An electron in a fourfold-symmetric island with 9 facets

In nm, the crystal is cut out by z ≥ 0, x ≤ 2 and 2x + z ≤ 5, with their images under x → −x, y → −y and x ↔ y. Bound the lowest eigenvalue λ of the continuum −∇² with hard walls, and the confinement energy 38.1λ/m meV for an effective mass of m = 0.04 electron masses.

Bounds are rounded outwards (lower ones down, upper ones up). Gaps, percentages and energies in meV come from the printed bounds.

facet | copies | corners | area | distance from (0, 0, 3/2) | copies×area/distance
z = 0 | 1 | (−2, −2, 0), (2, −2, 0), (2, 2, 0), (−2, 2, 0) | 16 | 3/2 | 32/3
x = 2 | 4 | (2, −2, 0), (2, 2, 0), (2, 2, 1), (2, −2, 1) | 4 | 2 | 8
2x + z = 5 | 4 | (2, −2, 1), (2, 2, 1), (0, 0, 5) | 4√5 | 7√5/10 | 160/7

The volume is 8 + 32/3 + 56/3 = 112/3, and a ball of that volume has a lower level (Faber–Krahn), so λ ≥ 2.295. A trial state that is constant on scaled copies of the surface gives λ ≤ π²Σ(area/distance)/(3×volume) ≈ π²×41.524/(3×37.333), at most 3.660.

The section at height z has the area S = 16 for 0 ≤ z ≤ 1 and 25 − 10z + z² for 1 ≤ z ≤ 5. By Faber–Krahn in the plane it costs at least V = (2.4048255…)²π/S, so the lowest level of −f″ + Vf is a lower bound. With each slab's least V, integrate −f″ + Vf = 2.43f downwards from f(5) = 0:

down to z | largest S | V ≥ | −f′/f
4.75 | 0.06250 | 290 | 17.0
4.5 | 0.2500 | 72.6 | 8.46
4.25 | 0.5625 | 32.2 | 5.61
4 | 1.000 | 18.1 | 4.15
3.75 | 1.563 | 11.6 | 3.24
3.5 | 2.250 | 8.07 | 2.61
3.25 | 3.063 | 5.93 | 2.13
3 | 4.000 | 4.54 | 1.74
2.75 | 5.063 | 3.58 | 1.42
2.5 | 6.250 | 2.90 | 1.14
2.25 | 7.563 | 2.40 | 0.879
2 | 9.000 | 2.01 | 0.633
1.75 | 10.56 | 1.72 | 0.390
1.5 | 12.25 | 1.48 | 0.134
1.25 | 14.06 | 1.29 | −0.152
1 | 16.00 | 1.13 | −0.506
0.75 | 16.00 | 1.13 | −0.966
0.5 | 16.00 | 1.13 | −1.73
0.25 | 16.00 | 1.13 | −3.71
0 | 16.00 | 1.13 | −89

With no node, λ ≥ 2.43. Among states even under x → −x and y → −y, Liu's Crouzeix–Raviart bound (12606 faces) puts the first two levels above 2.59 and 4.77. Given the second, Lehmann–Goerisch turns each Ritz upper bound into a lower one, here with polynomials on 74 tetrahedra:

degree | functions | lower | upper | gap/upper | time
2 | 92 | 2.74 | 2.88 | 4.9% | 20 ms
3 | 317 | 2.8186 | 2.8207 | 0.074% | 40 ms
4 | 760 | 2.81969 | 2.81996 | 0.0096% | 0.1 s
6 | 2596 | 2.819842 | 2.819881 | 0.0014% | 0.5 s

With 2.819842 ≤ λ ≤ 2.819881, the energy is 2685.89 to 2685.94 meV, of which Faber–Krahn proves 81% and the slices 86%. The lowest level that is odd under x → −x lies in [5.2971, 5.2992], by the same method, so it is 2359.5 to 2361.6 meV higher.